A correlation in the three-state Potts ferromagnet in a field on the square-centred square–octagon lattice

The infinite square-centred square–octagon lattice has sites A to E in each cell (x,y). The bonds are A–B, A–C, A–D, A–E(0,−1), B–C, B–D(−1,0), B–E, C–D, C–E, D–E and their translates, where a bare letter means cell 0. Each site has a colour a, b or c. δᵢⱼ is 1 for equal colours, uᵢ is 1 for colour a, and both are otherwise 0. The Boltzmann weight has a factor (3/2)^δᵢⱼ for each bond and (1/3)^uᵢ for each site. Bound ⟨δᵢⱼ⟩ on sites C and D, averaged over the lattice's symmetries, in any periodic Gibbs state.

Bounds are rounded outwards (lower ones down, upper ones up), and the gaps between them come from the printed numbers.

Averaging over lattice symmetries and exchanging b and c keeps a state Gibbs. In a Gibbs state any finite set of free sites has Boltzmann probabilities given its boundary (the Dobrushin–Lanford–Ruelle equations), but the boundary's distribution is unknown. So any quantity's average lies between its least and greatest conditional mean, and terms that average to zero by symmetry may be added to it first. The tables give these conditional means, with one boundary state for each distinct row of means, and in each ⟨X⟩ is the wanted average.

Let site 0 = C be free, with the boundary 1 = A, 2 = B, 3 = D, 4 = E. Take X = (δ₀₁ + δ₀₂ + δ₀₃ + δ₀₄)/4.
boundary | odds a:b:c | X
aaaa | 27:16:16 | 27/59
aaab | 9:12:8 | 39/116
aabb | 3:9:4 | 3/8
aabc | 1:2:2 | 3/10
abbb | 4:27:8 | 85/156
abbc | 2:9:6 | 13/34
bbbb | 16:243:48 | 243/307
bbbc | 8:81:36 | 279/500
bbcc | 4:27:27 | 27/58
X is least at aabc, so ⟨X⟩ ≥ 3/10. X is greatest at bbbb, so ⟨X⟩ ≤ 243/307.

Let site 0 = A be free, with the boundary 1 = B, 2 = C, 3 = D, 4 = E(0,−1). Take X = δ₀₂, Y = (δ₁₂ + δ₂₃)/2, V = (u₁ + u₃)/2 and W = u₄. By symmetry ⟨X⟩ = ⟨Y⟩ and ⟨V⟩ = ⟨W⟩.
boundary | odds a:b:c | X | Y | V | W | X + (1/3)(X − Y) + (1/9)(V − W) | X + (2/5)(X − Y) − (1/7)(V − W)
aaaa | 27:16:16 | 27/59 | 1 | 1 | 1 | 0.277 | 0.241
aaab | 9:12:8 | 9/29 | 1 | 1 | 0 | 0.192 | −0.108
aaba | 9:12:8 | 9/29 | 1/2 | 1/2 | 1 | 0.192 | 0.306
aabb | 3:9:4 | 3/16 | 1/2 | 1/2 | 0 | 0.139 | −0.009
aabc | 1:2:2 | 1/5 | 1/2 | 1/2 | 0 | 0.156 | 0.009
abaa | 9:12:8 | 12/29 | 0 | 1 | 1 | 0.552 | 0.579
abab | 3:9:4 | 9/16 | 0 | 1 | 0 | 0.861 | 0.645
abac | 1:2:2 | 2/5 | 0 | 1 | 0 | 0.644 | 0.417
abba | 3:9:4 | 9/16 | 1/2 | 1/2 | 1 | 0.528 | 0.659
abbb | 4:27:8 | 9/13 | 1/2 | 1/2 | 0 | 0.812 | 0.698
abbc | 2:9:6 | 9/17 | 1/2 | 1/2 | 0 | 0.595 | 0.470
abca | 1:2:2 | 2/5 | 0 | 1/2 | 1 | 0.478 | 0.631
abcb | 2:9:6 | 9/17 | 0 | 1/2 | 0 | 0.761 | 0.670
abcc | 2:6:9 | 6/17 | 0 | 1/2 | 0 | 0.526 | 0.423
baba | 3:9:4 | 3/16 | 0 | 0 | 1 | 0.139 | 0.405
babb | 4:27:8 | 4/39 | 0 | 0 | 0 | 16/117 | 0.144
babc | 2:9:6 | 2/17 | 0 | 0 | 0 | 0.157 | 0.165
baca | 1:2:2 | 1/5 | 0 | 0 | 1 | 0.156 | 0.423
bbba | 4:27:8 | 9/13 | 1 | 0 | 1 | 0.479 | 324/455
bbbb | 16:243:48 | 243/307 | 1 | 0 | 0 | 0.722 | 0.708
bbbc | 8:81:36 | 81/125 | 1 | 0 | 0 | 0.531 | 0.507
bbca | 2:9:6 | 9/17 | 1/2 | 0 | 1 | 0.428 | 0.684
bbcb | 8:81:36 | 81/125 | 1/2 | 0 | 0 | 0.697 | 0.707
bbcc | 4:27:27 | 27/58 | 1/2 | 0 | 0 | 0.454 | 0.452
bcba | 2:9:6 | 6/17 | 0 | 0 | 1 | 0.359 | 0.637
bcbb | 8:81:36 | 36/125 | 0 | 0 | 0 | 0.384 | 0.403
bcbc | 4:27:27 | 27/58 | 0 | 0 | 0 | 0.621 | 0.652
X + (1/3)(X − Y) + (1/9)(V − W) is least at babb, so ⟨X⟩ ≥ 16/117. X + (2/5)(X − Y) − (1/7)(V − W) is greatest at bbba, so ⟨X⟩ ≤ 324/455.

Let sites 0 = A and 1 = C be free, with the boundary 2 = B, 3 = D, 4 = E(0,−1), 5 = E. Take X = δ₀₁, Y = (δ₁₂ + δ₁₃)/2, V = u₀ and W = (u₂ + u₃ + u₄ + u₅)/4. By symmetry ⟨X⟩ = ⟨Y⟩ and ⟨V⟩ = ⟨W⟩.
boundary | X | Y | V | W | X + (1/3)(X − Y) − (2/15)(V − W) | X + (3/5)(X − Y) + (2/7)(V − W)
aaaa | 0.4297 | 0.3639 | 0.3639 | 1 | 0.536 | 0.287
aaab | 321/757 | 177/757 | 261/757 | 3/4 | 0.541 | 0.422
aaba | 321/757 | 261/757 | 177/757 | 3/4 | 0.519 | 0.324
aabb | 61/133 | 29/133 | 29/133 | 1/2 | 0.576 | 0.522
aabc | 171/395 | 87/395 | 87/395 | 1/2 | 0.541 | 0.481
abaa | 61/133 | 93/266 | 29/133 | 3/4 | 0.566 | 0.372
abab | 114/233 | 173/466 | 48/233 | 1/2 | 0.568 | 0.476
abac | 99/215 | 25/86 | 9/43 | 1/2 | 0.556 | 0.479
abba | 114/233 | 165/466 | 29/233 | 1/2 | 0.584 | 0.463
abbb | 303/551 | 0.3766 | 64/551 | 1/4 | 0.626 | 0.616
abbc | 123/251 | 149/502 | 30/251 | 1/4 | 0.572 | 0.569
abca | 99/215 | 147/430 | 29/215 | 1/2 | 0.549 | 0.427
abcb | 123/251 | 183/502 | 32/251 | 1/4 | 0.548 | 0.530
abcc | 19/39 | 11/39 | 5/39 | 1/4 | 0.572 | 0.575
bbaa | 303/551 | 351/551 | 64/551 | 1/2 | 0.572 | 0.388
bbab | 0.5963 | 0.7466 | 0.1106 | 1/4 | 0.565 | 0.466
bbac | 0.5404 | 0.5873 | 0.1138 | 1/4 | 0.543 | 0.473
bbba | 0.5963 | 0.6530 | 0.0605 | 1/4 | 0.603 | 0.508
bbbb | 0.6599 | 0.7596 | 0.0572 | 0 | 0.619 | 0.6164
bbbc | 0.5795 | 0.6039 | 0.0595 | 0 | 0.563 | 0.582
bbca | 0.540 | 0.627 | 0.071 | 1/4 | 0.535 | 0.437
bbcb | 0.57945 | 45/61 | 0.06820 | 0 | 0.5176 | 0.504
bbcc | 0.5462 | 0.5749 | 0.0695 | 0 | 0.527 | 0.549
bcaa | 19/39 | 17/39 | 5/39 | 1/2 | 0.554 | 0.412
bcab | 139/275 | 51/110 | 34/275 | 1/4 | 0.536 | 0.494
bcba | 139/275 | 241/550 | 4/55 | 1/4 | 0.552 | 0.495
bcbb | 0.5462 | 0.4653 | 0.0695 | 0 | 0.564 | 0.615
bcbc | 494/965 | 0.465 | 68/965 | 0 | 0.518 | 0.560
X + (1/3)(X − Y) − (2/15)(V − W) is least at bbcb, so ⟨X⟩ ≥ 0.5176. X + (3/5)(X − Y) + (2/7)(V − W) is greatest at bbbb, so ⟨X⟩ ≤ 0.6164.

Using every such identity gives a linear program for the boundary states' probabilities. Each row below adds one set of free sites, which replaces any that it contains. Gaps are relative to |⟨δᵢⱼ⟩ − 1/3|, the distance from random states, which is 0.227 at the last row's midpoint.
region added | unknowns | ⟨δᵢⱼ⟩ ≥ | ⟨δᵢⱼ⟩ ≤ | gap | time
each single site | 41 | 0.441 | 0.665 | 99% | 0.01 s
A, C | 28 | 0.527 | 0.593 | 29% | <0.01 s
A, B | 98 | 0.531 | 0.587 | 25% | 0.03 s
E(0,−1), A | 214 | 0.531 | 0.587 | 25% | 0.06 s
A, C, E | 206 | 0.548 | 0.572 | 11% | 0.05 s
A, B, C | 161 | 0.548 | 0.572 | 11% | 0.04 s
A, B, C, D | 144 | 0.553 | 0.572 | 8.4% | 0.04 s
A, B, C, D, E | 129 | 0.553 | 0.572 | 8.4% | 0.03 s
A, C, E, A(0,1), C(0,1), E(0,1) | 129 | 0.554 | 0.566 | 5.3% | 0.6 s

In row 8, the range is [0.525, 0.576] from one region and its own symmetries alone, [0.553, 0.572] with identities between single sites and the same with those between pairs. With the weight (3/2)^(δᵢⱼ) changed to w^(δᵢⱼ), row 8 gives [0.432, 0.433] at w = 8/7, [0.467, 0.471] at w = 5/4, [0.704, 0.782] at w = 2 and [0.866, 0.956] at w = 3.